Heisenberg network of six spins with a mode that stretches two bonds

With Pauli matrices X, Y, Z, and no cut-off on the quanta, whose energy is the unit,
H = h + a†a + gV(a + a†), g = 0.3,
h = Z₁ + Z₂ + Z₃ + Z₄ + Z₅ + Z₆ + X₁X₂ + Y₁Y₂ + Z₁Z₂ + X₂X₃ + Y₂Y₃ + Z₂Z₃ + X₂X₄ + Y₂Y₄ + Z₂Z₄ + X₂X₅ + Y₂Y₅ + Z₂Z₅ + X₃X₄ + Y₃Y₄ + Z₃Z₄ + X₃X₅ + Y₃Y₅ + Z₃Z₅ + X₃X₆ + Y₃Y₆ + Z₃Z₆ + X₄X₅ + Y₄Y₅ + Z₄Z₅ + X₄X₆ + Y₄Y₆ + Z₄Z₆,
V = X₂X₅ + Y₂Y₅ + Z₂Z₅ + X₃X₄ + Y₃Y₄ + Z₃Z₄.
Enclose the lowest energy E.

Bounds are rounded outwards (lower ones down, upper ones up). Gaps come from the printed numbers.

h has the lowest level −10.419. With |A|² = A†A, dropping |a + gV|² leaves h − 0.09V² ≥ −11.793, where
V² = 6 − 2(X₂X₅ + Y₂Y₅ + Z₂Z₅ + X₃X₄ + Y₃Y₄ + Z₃Z₄) + 2(X₂X₃X₄X₅ + X₂Y₃Y₄X₅ + X₂Z₃Z₄X₅ + Y₂X₃X₄Y₅ + Y₂Y₃Y₄Y₅ + Y₂Z₃Z₄Y₅ + Z₂X₃X₄Z₅ + Z₂Y₃Y₄Z₅ + Z₂Z₃Z₄Z₅).
The bound ignores the commutators
C = [h, V] = −2i(X₁Y₂Z₅ − X₁Z₂Y₅ − Y₁X₂Z₅ + Y₁Z₂X₅ + Z₁X₂Y₅ − Z₁Y₂X₅),
D = [V, C] = −8(X₁X₂ + Y₁Y₂ + Z₁Z₂ − X₁X₅ − Y₁Y₅ − Z₁Z₅),
C†C = 24 − 8(X₁X₂ + Y₁Y₂ + Z₁Z₂ + X₁X₅ + Y₁Y₅ + Z₁Z₅ + X₂X₅ + Y₂Y₅ + Z₂Z₅).

Eigenstates have ⟨[H, Va]⟩ = ⟨(C − V)a − gV²⟩ = 0. Adding cg times this and its adjoint turns the square into |a + g(1 − c)V − gcC|², and leaves h − g²[(1 + c²)V² − c(1 − c)D + c²C†C]. Its lowest level, a lower bound on E for any c, is at least −11.758 at c = 0.03, −11.744 at 0.05, −11.742 at 0.1, −11.786 at 0.15 and −11.876 at 0.2 (near the best of eleven values tried, 20 ms in all). For c = 0.1 the operator is
h − 0.0909V² + 0.0081D − 0.0009C†C = −0.567 + Z₁ + Z₂ + Z₃ + Z₄ + Z₅ + Z₆ + 0.9424(X₁X₂ + Y₁Y₂ + Z₁Z₂) + 0.072(X₁X₅ + Y₁Y₅ + Z₁Z₅) + X₂X₃ + Y₂Y₃ + Z₂Z₃ + X₂X₄ + Y₂Y₄ + Z₂Z₄ + X₃X₅ + Y₃Y₅ + Z₃Z₅ + X₃X₆ + Y₃Y₆ + Z₃Z₆ + X₄X₅ + Y₄Y₅ + Z₄Z₅ + X₄X₆ + Y₄Y₆ + Z₄Z₆ + 1.189(X₂X₅ + Y₂Y₅ + Z₂Z₅) + 1.1818(X₃X₄ + Y₃Y₄ + Z₃Z₄) − 0.1818(X₂X₃X₄X₅ + X₂Y₃Y₄X₅ + X₂Z₃Z₄X₅ + Y₂X₃X₄Y₅ + Y₂Y₃Y₄Y₅ + Y₂Z₃Z₄Y₅ + Z₂X₃X₄Z₅ + Z₂Y₃Y₄Z₅ + Z₂Z₃Z₄Z₅).

The adiabatic bound works with the coordinate q = (a + a†)/2 instead. The zero-point energy of an oscillator of frequency κ gives a†a ≥ (1 − κ²)q² − (1 − κ)/2, and what is left can be minimized at each q. The lowest level of h + 0.6qV is concave in q, so it lies above its chords, and its slope is at most 3.6 in size. At q = −2.4, −2, …, 2.4 it is at least −12.943, −12.493, −12.05, −11.617, −11.196, −10.794, −10.419, −10.239, −11.536, −12.873, −14.236, −15.616, −17.01. With κ = 0.1 the worst piece is −8.716 − 3.45q + 0.99q² − 0.45, at q ≈ 1.742, so E ≥ −12.172. A finer and wider grid gives −12.170 at κ = 0.1, and a coherent state at q = 1.7 gives E ≤ −11.688.

Ritz gives −10.613 with 1 quantum, −10.766 with 2, −11.390 with 4, −11.685 with 8 and −11.7008251 with 16. From below, E ≥ x if every 64×64 pivot Fₙ = h + n − x − (n + 1)g²VFₙ₊₁⁻¹V is positive, where a completed square shows Fₙ ≥ n/2 for large n. With that and Ritz at 26 quanta, E is in [−11.7008256, −11.7008255] (0.1 s). Relative to the shift from h's level (≈ 1.28) the gaps are 7.2% (square), 3.2% (commutator) and 37% (adiabatic).

uncertified means | h | V² | D | C†C
lowest level at c = 0 | −8.82 | 33.05 | 16.04 | 48.00
at c = 0.1 | −8.76 | 33.63 | 14.50 | 48.00
Ritz state, with ⟨a†a⟩ ≈ 3.0 | −8.73 | 33.79 | 13.88 | 48.00

As g varies, with the lower bounds on the left:
g | square | commutator (c) | adiabatic (κ) | E | coherent state
0.075 | −10.442 | −10.435 (0.15) | −10.536 (0.88) | [−10.433, −10.432] | −10.430
0.15 | −10.509 | −10.483 (0.15) | −10.666 (0.75) | [−10.476, −10.475] | −10.469
0.225 | −10.622 | −10.565 (0.15) | −10.922 (0.25) | [−10.551, −10.550] | −10.538
0.3 | −11.793 | −11.742 (0.1) | −12.170 (0.1) | [−11.701, −11.700] | −11.688
0.45 | −15.631 | −15.579 (0.05) | −16.035 (0.05) | [−15.548, −15.547] | −15.540
0.6 | −21.179 | −21.140 (0.03) | −21.615 (0) | [−21.118, −21.117] | −21.108